Classical Heisenberg spins on the diamond lattice, with J₁, J₂, J₃, J₅ and J₆

The infinite diamond lattice has sites (0,0,0), (1,1,1), repeated with periods (2,2,0), (2,0,2) and (0,2,2), with metric R² = x² + y² + z². Each site has a classical unit vector S in three dimensions, and H = Σ J Sᵢ·Sⱼ, counting each pair once, with couplings labelled by symmetry class.

class | R² | example | pairs per site
1 | 3 | (0,0,0) to (1,1,1) | 2
2 | 8 | (0,0,0) to (2,2,0) | 6
3 | 11 | (0,0,0) to (−3,1,1) | 6
5 | 19 | (0,0,0) to (3,3,1) | 6
6 | 24 | (0,0,0) to (4,2,2) | 12

Bound the ground-state energy per site, E₀, for (J₁, J₂, J₃, J₅, J₆) = (6, 1, −5, 4, 3), (10, 5, −4, −3, −2), (5, 2, 4, 5, −4) and (20, 6, 3, −2, 3).

Decimal bounds are rounded outwards (lower ones down, upper ones up). The field that saturates the spins is rounded up, and gaps come from the printed bounds.

The Luttinger–Tisza method relaxes |S| = 1 on every site to ⟨|S|²⟩ = 1 on average. The energy is then a quadratic form in Fourier modes, so E₀ ≥ min λ(k), where λ is the lowest eigenvalue of Λ = ½ Σ J e^(ik·r), summed over the separations r from one sublattice to another. Here k·r = ux + vy + wz, and the sublattices are those of (0,0,0) and (1,1,1). The nonzero upper entries are
Λ₁₁ = Λ₂₂ = 2J₂(cos 2u cos 2v + cos 2u cos 2w + cos 2v cos 2w) + 4J₆(cos 4u cos 2v cos 2w + cos 2u cos 4v cos 2w + cos 2u cos 2v cos 4w)
Λ₁₂ = 2J₁(cos u cos v cos w − i sin u sin v sin w) + 2J₃(cos 3u cos v cos w + i sin 3u sin v sin w + cos u cos 3v cos w + i sin u sin 3v sin w + cos u cos v cos 3w + i sin u sin v sin 3w) + 2J₅(cos 3u cos 3v cos w − i sin 3u sin 3v sin w + cos 3u cos v cos 3w − i sin 3u sin v sin 3w + cos u cos 3v cos 3w − i sin u sin 3v sin 3w)

Symmetric points of the zone, with some exact eigenvalues, are:
k₁ = (0°, 0°, 0°): 6J₂ + 12J₆ − 2J₁ − 6J₃ − 6J₅, 2J₁ + 6J₂ + 6J₃ + 6J₅ + 12J₆
k₂ = (90°, 0°, 0°): −2J₂ − 4J₆ (×2)
k₃ = (90°, 45°, 0°): 4J₆ − 2J₂ (×2)
k₄ = (45°, 45°, 45°): 3J₃ − J₁ − 3J₅, J₁ − 3J₃ + 3J₅

For (6, 1, −5, 4, 3), in terms of each class's mean C = ⟨Sᵢ·Sⱼ⟩, the energy per site is E = 12C₁ + 6C₂ − 30C₃ + 24C₅ + 36C₆ ≥ −108. A squared sum of the spins a, b, c, … of a cluster is never negative, and averaging it over the cluster's symmetry images constrains these means. Brackets give the classes of its pairs. Elaborate squares can do better than simple ones, but are listed only where they match the best bound from λ.
On the tetrahedron a (4,0,0), b (2,2,0), c (0,−2,2), d (1,−1,3) [cd in class 1; ab in 2; ad, bd in 5; ac, bc in 6], ⟨|a + b + c + d|²⟩ = 4 + 2C₁ + 2C₂ + 4C₅ + 4C₆, so L₁ = 2 + C₁ + C₂ + 2C₅ + 2C₆ ≥ 0.
On the tetrahedron a (3,−3,−1), b (0,0,0), c (1,1,1), d (2,0,2) [bc, cd in 1; bd in 2; ab, ad in 5; ac in 6], ⟨|a + b + c + d|²⟩ = 4 + 4C₁ + 2C₂ + 4C₅ + 2C₆, so L₂ = 2 + 2C₁ + C₂ + 2C₅ + C₆ ≥ 0.
On the rectangle a (3,1,−1), b (0,0,0), c (3,3,1), d (0,2,2) [ac, bd in 2; ab, cd in 3; ad, bc in 5], ⟨|b + c − a − d|²⟩ = 4 − 4C₂ − 4C₃ + 4C₅, so L₃ = 1 − C₂ − C₃ + C₅ ≥ 0.
On the tetrahedron a (0,0,0), b (−2,2,0), c (−2,0,2), d (1,3,3) [ab, ac, bc in 2; ad, bd, cd in 5], L₄ = ⟨|a + b + c + 2d|²⟩ = 7 + 6C₂ + 12C₅ ≥ 0.
On the tetrahedron a (0,2,−2), b (2,−2,0), c (1,1,1), d (−2,0,2) [ac, bc, cd in 3; ab, ad, bd in 6], ⟨|a + b − c + d|²⟩ = 4 − 6C₃ + 6C₆, so L₅ = 2 − 3C₃ + 3C₆ ≥ 0. So E + 352/9 = (8/3)L₁ + (14/3)L₂ + 4L₃ + (4/9)L₄ + (26/3)L₅ ≥ 0.
In floating point, λ = 36, −14, 10, −33 at the symmetric points. The least found is −33, at k₄. A grid of N steps along each reciprocal period misses at most B(2π/N)²/8, where B sums bounds on Λ's second derivatives in those phases. With B = 2601/8, the grids N = 8, 64, 8192 (refined only where needed, in interval arithmetic) each have the least λ = −33, and so prove E₀ ≥ −58.1, −33.40, −33.0001, in 0.7 s.
Collinear spins at azimuth k·r + φ on the site at r (one φ for each sublattice), with k = (45°, 45°, 45°), φ = (0°, −135°), all at polar angle 90° (as whenever none is given), have C = (−1/2, 0, 1/2, −1/2, 0) and E = −33. So −33.0001 ≤ E₀ ≤ −33. Relative to the size of the upper bound, the gaps were 227% (bonds), 19% (squares) and 0.00030% (Luttinger–Tisza, all from the grid and rounding). The lower bound used only ⟨|S|²⟩ = 1, so it holds for every mode. The uniform mode has eigenvalue 48, so at magnetization M, E ≥ −33.0001 + 81.0001M², and a field h ≥ 162.01, which adds −hM, saturates the spins.

For (10, 5, −4, −3, −2), E = 20C₁ + 30C₂ − 24C₃ − 18C₅ − 24C₆ ≥ −116.
On a (0,0,0), b (2,2,0), c (3,−1,1), d (1,1,1), e (4,−2,2) [ad, bd, ce in 1; ab, cd in 2; ac, bc in 3; de in 5; ae, be in 6], L₆ = ⟨|a + b − c + d − e|²⟩ = 5 + 6C₁ − 4C₃ − 2C₅ − 4C₆ ≥ 0.
On the tetrahedron a (0,0,0), b (2,2,0), c (1,1,1), d (4,−2,2) [ac, bc in 1; ab in 2; cd in 5; ad, bd in 6], ⟨|a + b + c − d|²⟩ = 4 + 4C₁ + 2C₂ − 2C₅ − 4C₆, so L₇ = 2 + 2C₁ + C₂ − C₅ − 2C₆ ≥ 0.
On the octahedron a (3,1,−1), b (1,3,−1), c (0,0,0), d (3,3,1), e (2,0,2), f (0,2,2) [ab, ad, bd, ce, cf, ef in 2; ac, ae, bc, bf, de, df in 3; af, be, cd in 5], ⟨|c + e + f − a − b − d|²⟩ = 6 + 12C₂ − 12C₃ − 6C₅, so L₈ = 1 + 2C₂ − 2C₃ − C₅ ≥ 0.
On the sites of L₁, ⟨|a + b − c − d|²⟩ = 4 + 2C₁ + 2C₂ − 4C₅ − 4C₆, so L₉ = 2 + C₁ + C₂ − 2C₅ − 2C₆ ≥ 0.
On a (2,0,−2), b (2,−2,0), c (4,0,0), d (1,1,1), e (0,2,2) [de in 1; ab, ac, bc in 2; ad, bd, cd in 3; ae, be, ce in 6], ⟨|a + b + c − d − 2e|²⟩ = 8 + 4C₁ + 6C₂ − 6C₃ − 12C₆, so L₁₀ = 4 + 2C₁ + 3C₂ − 3C₃ − 6C₆ ≥ 0. So E + 535/17 = (7/17)L₆ + (128/17)L₇ + (160/17)L₈ + (2/17)L₉ + (20/17)L₁₀ ≥ 0.
Here λ = −16, −2, −18, −13 at the symmetric points. The least found is −25.0911, at k = (66.5°, 48.2°, 0°). With B = 2223/8, the grids N = 8, 64, 8192 have the least λ = −24.9897, −25.0817, −25.09106, and so prove E₀ ≥ −46.5, −25.42, −25.0911, in 8 s.
Coplanar spins with k = (0°, 66.5°, −48.2°), φ = (0°, 180°) have C = (−0.26578, −0.23915, 0.22918, 0.06165, 0.24962) and E ≤ −25.0910. So −25.0911 ≤ E₀ ≤ −25.0910. The gaps were 362% (bonds), 25% (squares) and 0.00040% (Luttinger–Tisza, all from the grid and rounding).

For (5, 2, 4, 5, −4), E = 10C₁ + 12C₂ + 24C₃ + 30C₅ − 48C₆ ≥ −124.
On (0,0,0), (2,2,0), (4,−2,2) [ab in 2; ac, bc in 6], ⟨|a + b − 2c|²⟩ = 6 + 2C₂ − 8C₆, so L₁₁ = 3 + C₂ − 4C₆ ≥ 0. So E + 100 = 12L₁₁ + 10(1 + C₁) + 24(1 + C₃) + 30(1 + C₅) ≥ 0.
Here λ = −100, 12, −20, −8 at the symmetric points. The least found is −100, at k₁.
Collinear spins with k = (0°, 0°, 0°), φ = (0°, 180°) have C = (−1, 1, −1, −1, 1) and E = −100. So E₀ = −100. The gaps were 24% (bonds) and 0 (squares).

For (20, 6, 3, −2, 3), E = 40C₁ + 36C₂ + 18C₃ − 12C₅ + 36C₆ ≥ −142.
On a (1,−1,−1), b (0,0,0), c (−2,2,0), d (−2,0,2), e (0,2,2) [ab in 1; bc, bd, be, cd, ce, de in 2; ac, ad, ae in 5], ⟨|2a + b − c − d − e|²⟩ = 8 + 4C₁ − 12C₅, so L₁₂ = 2 + C₁ − 3C₅ ≥ 0.
On the centred tetrahedron a (0,0,0), b (2,2,0), c (1,1,1), d (2,0,2), e (0,2,2) [ac, bc, cd, ce in 1; ab, ad, ae, bd, be, de in 2], ⟨|a + b + 2c + d + e|²⟩ = 8 + 16C₁ + 12C₂, so L₁₃ = 2 + 4C₁ + 3C₂ ≥ 0.
On the sites of L₁₀, ⟨|a + b + c + d + 2e|²⟩ = 8 + 4C₁ + 6C₂ + 6C₃ + 12C₆, so L₁₄ = 4 + 2C₁ + 3C₂ + 3C₃ + 6C₆ ≥ 0. So E + 44 = 4L₁₂ + 6L₁₃ + 6L₁₄ ≥ 0.
Here λ = 26, −24, 0, −5 at the symmetric points. The least found is −44, at k = (60°, 0°, 0°).
Coplanar spins with k = (60°, 0°, 0°), φ = (0°, 180°) have C = (−1/2, 0, 0, 1/2, −1/2) and E = −44. So E₀ = −44. The gaps were 223% (bonds) and 0 (squares).